Rydberg blockade on a 7-site patch of the square lattice, at detuning Δ = 2

7 atoms sit on a square grid of spacing 1 (dots are empty):
  .  1  .
  2  3  4
  5  6  7
A radius of 1.6 blockades 14 pairs: 1–2, 1–3, 1–4, 2–3, 2–5, 2–6, 3–4, 3–5, 3–6, 3–7, 4–6, 4–7, 5–6, 6–7. No such pair may be doubly excited. In units of half the Rabi frequency, H = −Σ σˣᵢ − Δk on the allowed configurations, where k counts excited atoms and Δ = 2. Bound the lowest energy E₀.

Bounds, including those on Hψ/ψ, ⟨k⟩ and the cliques' levels, are rounded outwards (lower ones down, upper ones up). Widths come from the printed bounds.

Keeping the blockade only inside the cliques {1}, {2,5}, {3,4,6,7} enlarges the space, which can only lower the energy. Each clique is then a superatom whose drive grows as √size, with lowest level −(2 + √(4 + 4×4))/2 > −3.237, −(2 + √(4 + 4×2))/2 > −2.733 and −(2 + √(4 + 4×1))/2 > −2.415, so E₀ ≥ −3.237 − 2.733 − 2.415 = −8.385.

Off-diagonal elements are ≤ 0, so E₀ ≥ min Hψ/ψ for any ψ > 0 (Barta). The N(k) configurations with k excitations leave at most F(k) atoms free to be excited. Take ψ = 1.21ᵏ. Then Hψ/ψ (last column) is lowest for an excited set that leaves the most free:
k | N | such a set | its free atoms | F | −k/1.21 − 2k − 1.21F ≥
0 | 1 | {} | {1…7} | 7 | −8.47
1 | 7 | {1} | {5,6,7} | 3 | −6.46
2 | 7 | {1,5} | {7} | 1 | −6.87
3 | 1 | {1,5,7} | {} | 0 | −8.48
So this ψ gives E₀ ≥ −8.48. From above, ψ = 3.9ᵏ weights the rows by N×15.21ᵏ ≈ 1, 106, 1619, 3519. The unrounded weights give ⟨k⟩ ≥ 2.650, so E₀ ≤ −(2 + 2/3.9)⟨k⟩ ≤ −6.65.

Now let ψ be any function of k. Barta gives E₀ ≥ −7.44 if every ratio r(k) = ψ(k+1)/ψ(k) has F(k)r(k) ≤ 7.44 − 2k − k/r(k−1). Rounding each down:
  r(0) = 7.44/7 → 1.062
  r(1) = (7.44 − 2 − 1/1.062)/3 → 1.499
  r(2) = (7.44 − 4 − 2/1.499)/1 → 2.105
and finally 7.44 − 6 − 3/2.105 ≈ 0.015 ≥ 0. This is a tridiagonal eigenproblem with squared off-diagonals (k+1)F(k) = 7, 6, 3. Rayleigh's upper bound replaces F(k) by its mean (k+1)N(k+1)/N(k), giving 7, 2²×7/7 ≈ 4.00, 3²×1/7 ≈ 1.29.

Or each excited atom brings its own factor:
atoms | neighbours | factor | true occupation ≈
1 | 1: {2,3,4} | 1.98 | 0.84
5, 7 | 5: {2,3,6} | 1.95 | 0.84
2, 4 | 2: {1,3,5,6} | 0.57 | 0.004
6 | 6: {2,3,4,5,7} | 0.33 | 0.003
3 | 3: {1,2,4,5,6,7} | 0.18 | 0.0002
Of the 16 configurations, none is worse than the first of these three:
  {3} excited, none free: −2 − 1/0.18 ≥ −7.556
  {1,6} excited, none free: −4 − 1/1.98 − 1/0.33 ≥ −7.536
  {1,5,7} excited, none free: −6 − 1/1.98 − 2/1.95 ≥ −7.531
So E₀ ≥ −7.556, against −8.48 with one factor.

Barta's and Rayleigh's bounds, each optimized separately, with parameters counted after symmetry and widths relative to the 1.269678 that driving provably gains below −6:
  ψ(k), from the two tridiagonal eigenvalues (3 parameters): [−7.4318, −6.7616], 53%
  a factor per excited atom (5 parameters): [−7.5295, −7.2679], 21%
  × a function of k (7 parameters): [−7.2896, −7.2694], 1.6%
  × a factor per free atom (10 parameters): [−7.2734, −7.2696], 0.30%
  × pair factors at distance 2 in the blockade graph (11 parameters): [−7.269680, −7.269678], <0.001%
  eigenvector (all 16 configurations): [−7.269679, −7.269678]

Eigenvectors also give E₀ ≥ −6.652 at Δ = 1.75 and −7.909 at 2.25. By concavity in Δ, the ground state's ⟨k⟩ lies between 4(7.269678 − 6.652) = 2.470712 and 4(7.909 − 7.269678) = 2.557288. So a measurement finds the one maximum independent set with probability ≥ ⟨k⟩ − 2 ≥ 0.470712 (numerically 0.60).